The scattering length of the finite-range potential (1 − 2r²)² in the s wave, bounded by its Born series

In the continuum in three dimensions, H = −∇² + g v(r) (ħ = 1, mass ½), with v(r) = (1 − 2r²)² for r < 1 and v = 0 beyond. At zero energy and ℓ = 0 the radial function R approaches 1 − a/r. How tightly do N Born terms confine a at g = 25 and g = −7.5, and what changes with ℓ = 1?

Bounds are rounded outwards (lower ones down, upper ones up), as is the limit on the eigenvalues x, but coefficients in formulas go to the nearest. Percentages, except shares of μ, come from the printed numbers.

Expand R = Σ(−g)ⁿfₙ from the free solution f₀ = 1. Later orders are bounded and solve −fₙ₊₁″ − 2fₙ₊₁′/r = v fₙ with fₙ₊₁′(1) = −fₙ₊₁(1). Then a = m₀g − m₁g² + m₂g³ − …, with mₙ = fₙ₊₁(1).

v f₀ = 1 − 4r² + 4r⁴
f₁ = 1/6 − r²/6 + r⁴/5 − 2r⁶/21
m₀ = 11/105 ≈ 0.1047619
v f₁ = 1/6 − 5r²/6 + 23r⁴/15 − 164r⁶/105 + 124r⁸/105 − 8r¹⁰/21
f₂ = 13/600 − r²/36 + r⁴/24 − 23r⁶/630 + 41r⁸/1890 − 62r¹⁰/5775 + 2r¹²/819
m₁ = 1682/135135 ≈ 0.01244681
v f₂ = 13/600 − 103r²/900 + 431r⁴/1800 − 11r⁶/35 + 316r⁸/945 − 12658r¹⁰/51975 + 89296r¹²/675675 − 1696r¹⁴/32175 + 8r¹⁶/819
f₃ = 607549/227026800 − 13r²/3600 + 103r⁴/18000 − 431r⁶/75600 + 11r⁸/2520 − 158r¹⁰/51975 + 6329r¹²/4054050 − 44648r¹⁴/70945875 + 106r¹⁶/546975 − 4r¹⁸/140049
m₂ ≈ 0.001508382
m₃ ≈ 0.0001835458, m₄ ≈ 0.00002235372, m₅ ≈ 2.722908×10⁻⁶

These are moments of a positive measure μ on the eigenvalues x of the Birman–Schwinger kernel K = √v (−∇²)⁻¹ √v, and a = ∫ g dμ/(1 + gx). Here Tr K = 1/6 ≈ 0.16667 and Tr K² = 7/450 ≈ 0.015556, which exceeds each x², so 0 < x < 1/8. For g > −8, Jensen's inequality for dμ shows that (11g/105)/(1 + 1682g/14157) is below a for repulsion and above it for attraction. For x dμ it gives a ≤ 11g/105 − (1682g²/135135)/(1 + 0.121186g). For (1 − 8x)dμ, whose mean is (m₁ − 8m₂)/(m₀ − 8m₁) ≈ 0.0732068, it gives a ≥ 0.0125195g/(1 + 0.0732068g) + 0.0922424g/(1 + g/8). With m₀m₂ − m₁² ≈ 3.0979×10⁻⁶, m₀m₃ − m₁m₂ ≈ 4.5406×10⁻⁷ and m₁m₃ − m₂² ≈ 9.3430×10⁻⁹, the two-point Gauss rule sharpens the first formula to (11g/105 + 0.00290820g²)/(1 + 0.146571g + 0.00301593g²). Decimals are shown rounded, while these formulas, the Born sums and the bounds use unrounded ones. The tables use such rules for N moments, fixing nodes at the ends of the range as needed (Radau, Lobatto), and gaps are relative to a as found by direct integration.

At g = 25 the series diverges, its radius being below m₀/m₁ ≈ 8.417:
N | Born sum | lower | upper | gap
1 | 2.619 | 0.634 | 2.62 | 293%
2 | −5.160 | 0.659 | 0.734 | 11%
3 | 18.41 | 0.6696 | 0.689 | 2.9%
4 | −53.29 | 0.677435 | 0.6837 | 0.92%
5 | 165.0 | 0.677461 | 0.6775414 | 0.012%
6 | −499.8 | 0.67753164 | 0.6775388 | 0.0011%
Direct integration (uncertified) gives 0.67753205, so the upper bound has 98% of the slack at N = 4. The hard sphere's a ≤ 1 beats the upper bound up to N = 1.

At g = −7.5 the sector has no bound state, since 7.5 < 8:
N | Born sum | lower | upper | gap
1 | −0.7857 | −12.58 | −0.78 | 133%
2 | −1.486 | −11.99 | −7.21 | 54%
3 | −2.122 | −11.28 | −8.47 | 32%
4 | −2.703 | −10.46 | −8.8412 | 18%
5 | −3.233 | −8.877 | −8.843518 | 0.38%
6 | −3.718 | −8.8447 | −8.8435907 | 0.013%
Direct integration (uncertified) gives −8.8435919, so the four-term sum misses by 69% and the Gauss rule by 0.027%.

With ℓ = 1, R approaches r − a/r², R/r = Σ(−g)ⁿfₙ, f₀ = 1 and −fₙ₊₁″ − 4fₙ₊₁′/r = v fₙ with fₙ₊₁′(1) = −3fₙ₊₁(1):
v f₀ = 1 − 4r² + 4r⁴
f₁ = 1/18 − r²/10 + r⁴/7 − 2r⁶/27
m₀ = 23/945 ≈ 0.02433862
v f₁ = 1/18 − 29r²/90 + 241r⁴/315 − 988r⁶/945 + 164r⁸/189 − 8r¹⁰/27
f₂ = 139/68040 − r²/180 + 29r⁴/2520 − 241r⁶/17010 + 247r⁸/20790 − 82r¹⁰/12285 + 2r¹²/1215
m₁ = 118/173745 ≈ 0.0006791562
v f₂ = 139/68040 − 467r²/34020 + 2851r⁴/68040 − 701r⁶/8505 + 2144r⁸/18711 − 134842r¹⁰/1216215 + 92272r¹²/1216215 − 736r¹⁴/22113 + 8r¹⁶/1215
f₃ = 4337/66869712 − 139r²/680400 + 467r⁴/952560 − 2851r⁶/3674160 + 701r⁸/748440 − 1072r¹⁰/1216215 + 67421r¹²/109459350 − 46136r¹⁴/144729585 + 46r¹⁶/420147 − 4r¹⁸/229635
m₂ ≈ 0.00001929404
m₃ ≈ 5.515949×10⁻⁷
Now Tr K = 1/18 ≈ 0.055556 and Tr K² = 17/17010 ≈ 0.00099941, so 0 < x < 1/31. For g > −31, 0.0139671g/(1 + 0.0246716g) + 0.0103715g/(1 + g/31) ≤ a ≤ 23g/945 − (118g²/173745)/(1 + 0.0284088g). At g = 25 that is 0.35950 ≤ a ≤ 0.36027, around the integrated 0.359910, a gap of 0.21% instead of 2.9%. The Gauss rule (23g/945 + 0.000259055g²)/(1 + 0.0385483g + 0.000282935g²) gives a ≥ 0.359897. Numerically, the largest x is 1/34.82 instead of 1/8.209, and its share of μ 95% instead of 97%.